How small can Th⁵⁺ be?

The thorium ion Th⁵⁺ has 85 electrons and a fixed nucleus, with H = Σᵢ(−½∇ᵢ² − 90/rᵢ) + W (continuum, nonrelativistic, atomic units), where W sums 1/rᵢⱼ over 3570 pairs. What do bounds on energies prove about ⟨Σrᵢ⟩, ⟨Σrᵢ²⟩ and ⟨Σ1/rᵢ²⟩ in an exact ground state, of energy E?

Bounds are rounded outwards (lower ones down, upper ones up), as are the two percentages that pin ⟨Σ1/rᵢ²⟩. The gap and percentages come from the printed numbers.

The Hartree–Fock determinant [Xe] 4f¹⁴ 5d¹⁰ 6s² 6p⁵ ²P° gives E ≤ −24355. So for an observable A and any number t, a lower bound L on H + tA gives, in the ground state, t⟨A⟩ ≥ L − E ≥ L + 24355. Smearing the 85 electrons to Gaussians of width s lowers their repulsion, and their difference from a screening charge (charges q shaped like exp(−r²/a²)) has a positive Coulomb energy. Dropping that square gives Onsager's inequality W ≥ Σᵢu(rᵢ) − D, with u(r) = maxₛ[Σq erf(r/√(a² + s²))/r − 1/(√(2π)s)] and D = ΣΣqq′/√(π(a² + a′²)). That leaves independent electrons, whose lowest levels we add up. At t = 0, (q, a) = (3.9, 0.024), (15, 0.087), (37.2, 0.27), (27.9, 0.84) gives D ≤ 9286.54 (the unrounded sum of self-energies near 253, 1032, 2045, 370 and cross terms near 731, 604, 146, 2220, 559, 1327). At a few radii, with one term for each Gaussian and the smeared electron's self-energy last, adding the terms as rounded:

r | best s | u(r) | screened charge 90 − ru
0.01 | 0.012 | 157 + 192 + 155 + 37 − 33 = 508 | 84.9
0.03 | 0.017 | 111 + 184 + 155 + 37 − 23 = 464 | 76.1
0.1 | 0.036 | 39.0 + 130.0 + 147.4 + 37.3 − 11.1 = 342.6 | 55.7
0.3 | 0.084 | 13.0 + 50.0 + 107.4 + 35.8 − 4.7 = 201.5 | 29.6
1 | 0.30 | 3.90 + 15.00 + 37.18 + 24.75 − 1.33 = 79.50 | 10.5
3 | 1.2 | 1.30 + 5.00 + 12.39 + 9.26 − 0.33 = 27.62 | 7.1

Lower bounds on the filled levels of −½∇² − 90/r + u are 1s² −3557.02, 2s² −620.08, 2p⁶ −601.09, 3s² −158.23, 3p⁶ −148.62, 3d¹⁰ −130.28, 4s² −41.79, 4p⁶ −37.32, 4d¹⁰ −28.88, 4f¹⁴ −17.20, 5s² −11.10, 5p⁶ −9.35, 5d¹⁰ −6.26, 6s² −3.55, 6p⁵ −3.02, so E ≥ −15471.92 − 9286.54 ≥ −24759. That gap, 404 or 1.7% of the upper bound's size, gets divided by t, so t can't be small, while a large t distorts the atom.

The virial theorem puts the kinetic energy at T ≤ 24759. Hardy's inequality gives ⟨Σ1/rᵢ²⟩ ≤ 8T ≤ 198072. Filling oscillator shells, 2 × 1.5 + 6 × 2.5 + 12 × 3.5 + 20 × 4.5 + 30 × 5.5 + 15 × 6.5 = 412.5, gives ⟨Σrᵢ²⟩ ≥ 412.5²/2T ≥ 3.4. Filling hydrogenic ones gives ⟨Σ1/rᵢ⟩ ≤ 2√((2/2 + 8/8 + 18/18 + 32/32 + 25/50)T) ≤ 668, so ⟨Σrᵢ⟩ ≥ 85²/668 ≥ 10.8. Adding tA to the one-electron potential, and refitting the screening, gives, around the best t:

A | t | L | ⟨A⟩
Σ1/rᵢ² | −0.02 | −25704 | ≤ 67450
Σ1/rᵢ² | −0.05 | −27547 | ≤ 63840
Σ1/rᵢ² | −0.1 | −33584 | ≤ 92290
Σ1/rᵢ² | 0.03 | −23605 | ≥ 25000
Σ1/rᵢ² | 0.07 | −22389 | ≥ 28085
Σ1/rᵢ² | 0.15 | −20593 | ≥ 25080
Σrᵢ | 50 | −23129 | ≥ 24.5
Σrᵢ | 100 | −21722 | ≥ 26.3
Σrᵢ | 200 | −19181 | ≥ 25.8
Σrᵢ² | 50 | −23845 | ≥ 10.2
Σrᵢ² | 100 | −23185 | ≥ 11.7
Σrᵢ² | 200 | −22112 | ≥ 11.2

With the term 100r², (q, a) = (2.4, 0.019), (9.5, 0.061), (24.7, 0.17), (48.3, 0.41) gives D ≤ 11273.27 and, per electron, the lower bounds 1s² −3518.80, 2s² −582.75, 2p⁶ −563.62, 3s² −122.88, 3p⁶ −113.20, 3d¹⁰ −94.54, 4s² −4.96, 4p⁶ −0.49, 4d¹⁰ 7.89, 4f¹⁴ 19.12, 5s² 42.41, 5p⁶ 44.67, 5d¹⁰ 48.64, 5f⁷ 52.95, so H + tA ≥ −11911.57 − 11273.27 ≥ −23185. Hence ⟨Σrᵢ²⟩ ≥ (−23185 + 24355)/100 ≥ 11.7. Compared with t = 0, this filling has 7 more in 5f, with 2 fewer in 6s and 5 fewer in 6p.

With the term 100r, (q, a) = (2.5, 0.019), (10.5, 0.064), (26.7, 0.18), (45, 0.42) gives D ≤ 11361.51 and, per electron, the lower bounds 1s² −3511.78, 2s² −572.58, 2p⁶ −554.16, 3s² −107.26, 3p⁶ −98.05, 3d¹⁰ −80.46, 4s² 16.55, 4p⁶ 20.89, 4d¹⁰ 28.97, 4f¹⁴ 39.65, 5s² 63.68, 5p⁶ 65.84, 5d¹⁰ 69.70, 5f⁷ 74.12, so H + tA ≥ −10359.62 − 11361.51 ≥ −21722. Hence ⟨Σrᵢ⟩ ≥ (−21722 + 24355)/100 ≥ 26.3.

The term −0.05/r² lowers the effective l of s states to √(¼ − 0.1) − ½ = −0.11. Then (q, a) = (3.5, 0.02), (14.7, 0.081), (36.8, 0.26), (28.8, 0.81) gives D ≤ 9422.73 and, per electron, the lower bounds 1s² −4627.72, 2s² −727.83, 2p⁶ −627.08, 3s² −182.19, 3p⁶ −154.07, 3d¹⁰ −132.46, 4s² −48.15, 4p⁶ −38.71, 4d¹⁰ −29.40, 4f¹⁴ −17.36, 5s² −12.78, 5p⁶ −9.70, 5d¹⁰ −6.38, 6s² −3.98, 6p⁵ −3.16, so H + tA ≥ −18123.90 − 9422.73 ≥ −27547. Hence ⟨Σ1/rᵢ²⟩ ≤ (−27547 + 24355)/(−0.05) ≤ 63840.

For comparison, per electron in the determinant's (not canonical) orbitals:

subshell | ⟨1/r²⟩ | ⟨r⟩ | ⟨r²⟩
1s | 16034 | 0.0168 | 0.000377
2s | 1815 | 0.0703 | 0.00580
2p | 607 | 0.0593 | 0.00426
3s | 424 | 0.175 | 0.0350
3p | 142 | 0.166 | 0.0320
3d | 83.2 | 0.144 | 0.0243
4s | 114 | 0.376 | 0.159
4p | 38.0 | 0.376 | 0.160
4d | 21.3 | 0.373 | 0.160
4f | 12.9 | 0.363 | 0.154
5s | 28.5 | 0.783 | 0.683
5p | 9.19 | 0.821 | 0.754
5d | 4.52 | 0.918 | 0.952
6s | 5.93 | 1.69 | 3.15
6p | 1.90 | 1.83 | 3.74
sum over all 85 | 42900 | 43.3 | 46.0

So ⟨Σ1/rᵢ²⟩, of which 1s supplies 75%, is pinned between 65% and 149% of the determinant's value. The bound on ⟨Σrᵢ⟩ reaches 61% (from T alone, 25%), and that on ⟨Σrᵢ²⟩, of which 6p supplies 41%, reaches 25% (from T alone, 7.4%). Neither gets an upper bound, since for t < 0 the energy is unbounded below.